A strict-correlation bound on the ground state of four electrons hopping on 5 sites in a row

A finite lattice model has four spin-½ electrons, at most two per site. The sites are at A 0, B 1, C 2, D 3, E 4. The Coulomb pair energy 60/r is rounded to w = 60, 30, 20, 15 at distances r = 1, 2, 3, 4. A pair on one site has w = 120. An attraction −w to A (−120 on the site itself) gives the rounded site energies v = A −120, B −60, C −30, D −20, E −15. With n_i counting the particles on site i, the Hamiltonian is Ĥ = T + Σ v_i n_i + W, where W is the total repulsion and T hops with amplitude −t = −10 along the bonds AB, BC, CD, DE. E₀ is its lowest eigenvalue.

Bounds are rounded outwards (lower ones down, upper ones up). Gaps come from the printed numbers.

The pair energies are
    A   B   C   D   E
A 120  60  30  20  15
B     120  60  30  20
C         120  60  30
D             120  60
E                 120

Upper bounds. Without hopping, the best configuration (list of occupied sites) is AACE, with repulsion 120 + 30 + 15 + 30 + 15 + 30 = 240 and site energy −285, so E₀ ≤ −45. A trial vector from diagonalizing 100 states of least |S_z| gives E₀ ≤ −60.84, with ⟨n⟩ = A 1.87, B 0.21, C 0.75, D 0.24, E 0.93. Gaps are relative to the 15.84 that hopping gains.

Lower bounds. For any potential u, Ĥ = (T + Σ (v_i + u_i) n_i) + (W − Σ u_i n_i). The first part describes free fermions, and is at least the sum of its lowest filled levels, which are rounded down here. The second is classical, and is at least its minimum over the 45 configurations.
1. Take u = 0. The filled levels sum to −2·121.66 − 2·61.72 = −366.76. The classical minimum is 205, at ABDE. So E₀ ≥ −161.76 (gap 637%).
2. Take u = −v, which leaves bare hopping. The filled levels sum to −2·17.33 − 2·10.00 = −54.66. The classical minimum is 240 − 285 = −45, at AACE. So E₀ ≥ −99.66 (gap 245%).
3. Take the mean field of the trial occupations, Σ_{j≠i} w_ij ⟨n_j⟩ + 60⟨n_i⟩, rounded and shifted: u = (41, 71, 31, 34, 0). The filled levels sum to −2·80.12 − 2·18.75 = −197.74. The classical minimum is 205 − 146 = 59, at ABDE. So E₀ ≥ −138.74 (gap 492%).
4. Maximize over u, which is Kohn–Sham theory with the strictly correlated functional, and round: u = (97, 57, 20, 25, 0). The filled levels sum to −2·28.40 − 2·21.22 = −99.24. The classical minimum is 240 − 214 = 26, at AACE (tied with ABDE). So E₀ ≥ −73.24 (gap 78%).

Before u is rounded, mixtures of the free ground states and of the classical minima share one density, A 1.59, B 0.41, C 0.59, D 0.41, E 1.00 (uncertified). The determinant of the filled levels is itself a trial state, with energy at most −29.5, which is worse than not hopping at all. The gap of 12.40 has two sources: the trial vector lies 7.35 above step 4's sum of levels and 5.05 above its classical minimum. Eight of the vector's likeliest configurations are
configuration | repulsion W | Σu | W − Σu above its minimum | probability
AACE | 120 + 30 + 15 + 30 + 15 + 30 = 240 | 214 | 0 | 0.609
AADE | 120 + 20 + 15 + 20 + 15 + 60 = 250 | 219 | 5 | 0.121
ABCE | 60 + 30 + 15 + 60 + 20 + 30 = 215 | 174 | 15 | 0.081
AABE | 120 + 60 + 15 + 60 + 15 + 20 = 290 | 251 | 13 | 0.068
AACD | 120 + 30 + 20 + 30 + 20 + 60 = 280 | 239 | 15 | 0.052
ABDE | 60 + 20 + 15 + 30 + 20 + 60 = 205 | 179 | 0 | 0.033
AABD | 120 + 60 + 20 + 60 + 20 + 30 = 310 | 276 | 8 | 0.011
AADD | 120 + 20 + 20 + 20 + 20 + 120 = 320 | 244 | 50 | 0.0075

Changing the hopping, with u optimized anew and each gap relative to that hopping's gain:
t | E₀ ≥, with u = 0 | E₀ ≥, best u | E₀ ≤ | gap
1 | −155.1 | −45.402 | −45.185 | 117%
3 | −155.7 | −48.51 | −46.63 | 115%
10 | −161.8 | −73.24 | −60.84 | 78%
30 | −215.3 | −166.31 | −137.52 | 31%
100 | −554.2 | −527.78 | −484.32 | 9.9%